Ground-space overlaps and the gap of a qubit chain with a matrix-product ground state

On an infinite chain with the states |0⟩, |1⟩, Ω has amplitudes ⋯A(s₁)A(s₂)⋯, where
A(0) = [[1,2], [1,2]]
A(1) = [[2,−1], [1,−2]]
In H = Σhᵢ, each h projects 3 adjacent sites on the kernel of their density matrix in Ω. Bound the bulk gap Δ.

All bounds are rounded outwards (lower ones down, upper ones up). Percentages come from the printed bounds.

The entries of A(s₁)A(s₂)A(s₃) give the 3-site states that occur in Ω:
(1,1): 9|000⟩ + 12|001⟩ − |010⟩ + 3|011⟩ + 3|100⟩ + 4|101⟩ + 3|110⟩ + 6|111⟩
(1,2): 18|000⟩ − 15|001⟩ − 2|010⟩ + 6|011⟩ + 6|100⟩ − 5|101⟩ + 6|110⟩ − 3|111⟩
(2,1): 9|000⟩ + 12|001⟩ − |010⟩ + 3|011⟩ − 3|100⟩ − 4|101⟩ + 3|110⟩ + 3|111⟩
(2,2): 18|000⟩ − 15|001⟩ − 2|010⟩ + 6|011⟩ − 6|100⟩ + 5|101⟩ + 6|110⟩ − 6|111⟩
They span 4 of 8 dimensions. Products of length 2 span all 2×2 matrices and 3 sites have exactly 4 zero-energy states. So on any longer stretch those differ only by their end indices, and Ω is the infinite chain's only one.

Lower bounds. Let εₘ be the least nonzero level of m consecutive terms with open ends. Terms more than 2 apart commute, so their products are ≥ 0, and ‖h‖ ≤ 1. Squaring the block and adding its translates, as Knabe did, then gives Δ ≥ (mεₘ − 2²)/(m − 2). Gosset and Mozgunov's weights j(m + 1 − j) on the terms give (225/196)(ε₈ − 8/15) at m = 8. A semidefinite program also finds a γ for which H² − γH splits into positive m-term pieces and positive distant products, so Δ ≥ γ.
m | largest matrix | εₘ ≥ | Knabe | Gosset–Mozgunov | unknowns in the program | γ | seconds
3 | 32 | 0.8842 | none | none | 78 | 0.80303 | 0.02
4 | 64 | 0.8740 | none | none | 406 | 0.80312 | 0.07
5 | 128 | 0.8535 | 0.0891 | none | 1830 | 0.803296 | 2
6 | 256 | 0.8482 | 0.2723 | 0.0711 | – | not run | 0.04
7 | 512 | 0.8387 | 0.374 | 0.237 | – | not run | 0.2
8 | 1024 | 0.8334 | 0.444 | 0.344 | – | not run | 1

The transfer map E(X) = ΣA(s)XA(s)ᵀ is [[5,0,0,5], [3,−2,1,6], [3,1,−2,6], [2,0,0,8]] on X₁₁,X₁₂,X₂₁,X₂₂. From (x + 3)(x + 1)(x − 3)(x − 10) = 0 its top eigenvalue is λ = 10, with left eigenvector L = diag(2, 5) and right R = [[11,9], [9,11]]. The next in modulus is 3, so the correlation length is 0.831.

Inner products of n-site ground states are entries of Eⁿ:
E²: [[35,0,0,65], [24,5,−4,57], [24,−4,5,57], [26,0,0,74]]
E³: [[305,0,0,695], [237,−14,13,582], [237,13,−14,582], [278,0,0,722]]
E⁴: [[2915,0,0,7085], [2346,41,−40,5835], [2346,−40,41,5835], [2834,0,0,7166]]
E⁵: [[28745,0,0,71255], [23403,−122,121,58416], [23403,121,−122,58416], [28502,0,0,71498]]
They fix δ = ‖G_XY G_YZ − G_XYZ‖, where G projects on the zero-energy states of adjacent stretches X, Y, Z. Following Fannes, Nachtergaele and Werner, cover the chain by blocks XY of m terms, s = |X| = |Z| sites apart. Each is at least εₘ(1 − G), and those projectors add up to an operator with gap at least 1 − 2δ. Averaging over the s placements gives Δ ≥ (s/m)εₘ(1 − 2δ):
3+2+3 sites: δ ≤ 0.101, Δ ≥ (3/3)·0.8842·0.798 ≥ 0.705
3+3+3 sites: δ ≤ 0.0924, Δ ≥ (3/4)·0.8740·0.8152 ≥ 0.534
4+3+4 sites: δ ≤ 0.0914, Δ ≥ (4/5)·0.8535·0.8172 ≥ 0.557
4+4+4 sites: δ ≤ 0.0092, Δ ≥ (4/6)·0.8482·0.9816 ≥ 0.555
5+4+5 sites: δ ≤ 0.00919, Δ ≥ (5/7)·0.8387·0.98162 ≥ 0.588
5+5+5 sites: δ ≤ 0.00822, Δ ≥ (5/8)·0.8334·0.98356 ≥ 0.512
Nachtergaele's martingale method instead sorts an excitation by the leftmost site Z at which it leaves the ground space. If YZ has n sites and m terms, X is infinite and δ√n < 1, then Δ ≥ εₘ(1 − δ√n)²/m:
∞+4+1 sites: δ ≤ 0.00953, δ√5 ≤ 0.022, Δ ≥ 0.8842·0.978²/3 ≥ 0.281
∞+5+1 sites: δ ≤ 0.00883, δ√6 ≤ 0.022, Δ ≥ 0.8740·0.978²/4 ≥ 0.208
∞+6+1 sites: δ ≤ 0.00086, δ√7 ≤ 0.003, Δ ≥ 0.8535·0.997²/5 ≥ 0.169
∞+7+1 sites: δ ≤ 0.000795, δ√8 ≤ 0.003, Δ ≥ 0.8482·0.997²/6 ≥ 0.140
∞+8+1 sites: δ ≤ 0.000078, δ√9 ≤ 0.001, Δ ≥ 0.8387·0.999²/7 ≥ 0.119
∞+9+1 sites: δ ≤ 0.000072, δ√10 ≤ 0.001, Δ ≥ 0.8334·0.999²/8 ≥ 0.103

One site has density matrix [[637,−111], [−111,133]]/770. A single mode Σₓe^(ikx)(Oₓ − ⟨O⟩)Ω is orthogonal to Ω, so Δ is at most its energy f/S, where f and S are the Fourier sums over all x of ⟨O₀†HOₓ⟩ and of the connected Cₓ = ⟨O₀†Oₓ⟩. Cₓ and S come from unrounded values. Leaving out each O that repeats a bound:
O | ⟨O⟩ | C₀, C₁, C₂ | f | k | S | Δ ≤
|0⟩⟨0| | 91/110 | 0.143, 182/3025, −91/15125 | 0.287539 + 0.265374 cos k − 0.0131787 cos 2k | π | 91/9900 | 0.978
|0⟩⟨1| | −111/770 | 0.152, −0.00559, 0.0673 | 0.19232 − 0.0054854 cos k + 0.11032 cos 2k | π | 0.31278 | 0.986
|1⟩⟨0| | −111/770 | 0.806, −0.00559, 0.0673 | 0.808 + 0.0297 cos k − 0.00146 cos 2k | π | 0.967 | 0.804
Optimizing a plane wave of one tensor that replaces the A's on 1, 2, 3, 4, 5, 6 sites (4, 8, 16, 32, 64, 128 parameters, 0.06 s) gives Δ ≤ 0.803312, 0.803308, 0.803303, 0.803303, 0.803303, 0.803303 at k = π.

So 0.803296 ≤ Δ ≤ 0.803303, a width of under 0.001% of the upper bound. Overlapping blocks reach 88% of the upper bound, and the martingale method 35%.